Sum-rule bounds on the frontier π polarizability of all-trans-dodecahexaene

All-trans-dodecahexaene, C₁₂H₁₄, has the SMILES C=C/C=C/C=C/C=C/C=C/C=C, whose order numbers its heavy atoms. It is held planar, with these (y, z) in Å and their images under (y, z) → (−y, −z): C1 (−0.25, 6.78), C2 (0.38, 5.59), C3 (−0.29, 4.31), C4 (0.35, 3.11), C5 (−0.31, 1.84), C6 (0.33, 0.64), H on C1 (−1.34, 6.85), H on C1 (0.29, 7.72). The other hydrogens lie on the outer bisectors, with C–H = 1.09 Å. Ĥ is the Coulomb Hamiltonian of 8 of its 12 valence π electrons (78 electrons in all are frozen) in 9 orbitals: π₃² π₄² π₅² π₆² of Hartree–Fock (RHF) in 6-31G, and the lowest 5 of the 6 virtual π combinations closest to the STO-3G space. Its rounded integrals define a finite-basis problem, not the continuum one. Energies are in Eh, with totals counted from E(RHF) = −462.303 Eh. The Fock levels are π₃ −0.424 (15% each on C11 and C2), π₄ −0.375 (14% each on C1 and C12), π₅ −0.311 (15% each on C1 and C12), π₆ −0.245 (13% each on C5 and C8), π₇ 0.116 (13% each on C5 and C8), π₈ 0.197 (14% each on C4 and C9), π₉ 0.280, π₁₀ 0.349 (15% each on C11 and C2) and π₁₁ 0.403 (15% each on C10 and C3). Percentages are uncertified weights of orbitals on atoms and, below, of vectors in excitations i → a of the RHF determinant (only the largest are listed).

ψ is the lowest of 2676 ¹Ag states (in C₂h). An excited state n, at ω above it, has strength s = |⟨n|Z|ψ⟩|², where Z sums the electrons' coordinates. Bound α_zz = 2Σs/ω, and likewise α_yy, in atomic units, from the sums m_k = Σsωᵏ, which are expectation values in ψ, and a sharp floor under ω. Bounds are rounded outwards. Widths are taken from the printed bounds; other table entries, intermediate steps and diagnostics use unrounded values.

Z takes ψ into 2616 excited ¹Bu states, as 73% π₆ → π₇ and 11% π₅ → π₈. The lowest (88% π₆ → π₇) has ω ≥ Δ = 0.252. Both ψ and Δ come from an untimed diagonalization, and are then verified. The sums are m₀ = 25.6336, m₁ = 7.53871, m₂ = 2.78597 and m₃ = 1.53785. Putting every ω at Δ gives Unsöld's α_zz ≤ 2m₀/Δ = 51.267/0.252 ≈ 204. The mean is a₁ = m₁/m₀ = 0.29410, so by convexity α_zz ≥ 51.267/0.29410 ≈ 174. With the variance b₁² = m₂/m₀ − a₁² ≈ 0.022193, the worst case is a 2×2 matrix with elements a₁, b₁ and a* that has one level at Δ. That needs a* = 0.252 + 0.022193/(0.29410 − 0.252) ≈ 0.779, so α_zz ≤ 51.267/(0.29410 − 0.022193/0.7792) ≈ 194. From m₃ the true element is a₂ ≈ 0.9689, and 51.267/(0.29410 − 0.022193/0.9689) ≈ 189.0 is a lower bound again. In general the sums through m_2k fix k Lanczos steps, and α_zz = 2m₀/(a₁ − b₁²/(a₂ − b₂²/…)). As the derivatives of 1/ω alternate in sign, this is too low when cut off after a_k (Gauss), and too high when closed by the a* that puts a pole at Δ (Radau):
k | a_k | b_k | a* | α_zz ≥ | ≤ | width/middle
1 | 0.2941 | 0.1490 | 0.7792 | 174 | 194 | 11%
2 | 0.9689 | 0.2805 | 0.6667 | 189.0 | 191.3 | 1.2%
3 | 1.064 | 0.5413 | 0.9892 | 190.37 | 190.96 | 0.31%
4 | 1.280 | 0.5299 | 1.217 | 190.77 | 190.91 | 0.073%
5 | 1.668 | 0.6164 | 1.094 | 190.863 | 190.893 | 0.016%

The 5 steps take 31 ms. At k = 2, Gauss puts the rounded strengths 24.54 at 0.263 and 1.09 at 1.000, and Radau 22.96 at 0.252, 2.11 at 0.522 and 0.56 at 1.156. The uncertified spectrum's main lines are 22.6 at 0.252 (88% π₆ → π₇), 0.414 at 0.394 (52% π₅ → π₈) and 1.17 at 0.399 (30% π₄ → π₇). Radau's pole at Δ gives 95% of its bound, and the real level 94% of α_zz. The upper side has 18% of the unrounded slack. The oscillator strengths sum to 2m₁ = 15.1, against 8 active electrons, and Kirkwood's continuum formula 4m₀²/8 = 328.5 is no lower bound here: it exceeds the upper one.

Y takes ψ into 2616 excited ¹Bu states, as 28% π₃ → π₁₀, 25% π₄ → π₉ and 21% π₅ → π₈. The lowest (88% π₆ → π₇) has ω ≥ Δ = 0.252. Here m₀ = 2.163, so α_yy ≤ 4.326/0.252 ≈ 17.2, and then:
k | a_k | b_k | a* | α_yy ≥ | ≤ | width/middle
1 | 0.4558 | 0.1575 | 0.3737 | 9.48 | 11.11 | 16%
2 | 0.5506 | 0.2771 | 0.6864 | 10.53 | 10.84 | 2.9%
3 | 0.9466 | 0.3586 | 0.7460 | 10.734 | 10.792 | 0.54%
4 | 1.084 | 0.5297 | 1.082 | 10.770 | 10.785 | 0.14%

By each table's last row, the difference α_zz − α_yy lies in [180.078, 180.123], and its sign is settled at k = 1. At a frequency ν < 0.252, 2/ω becomes 1/(ω − ν) + 1/(ω + ν). At k = 5, the ν² coefficient of α_zz lies in [2864.9, 2870.4], and α_zz(ν) in:
ν | k = 1 | k = 2 | k = 5
0.076 | [186, 212] | [206.1, 209.7] | [209.032, 209.104]
0.15 | [235, 297] | [279, 293] | [289.77, 290.29]
0.23 | [448, 1134] | [803, 1103] | [1046, 1083]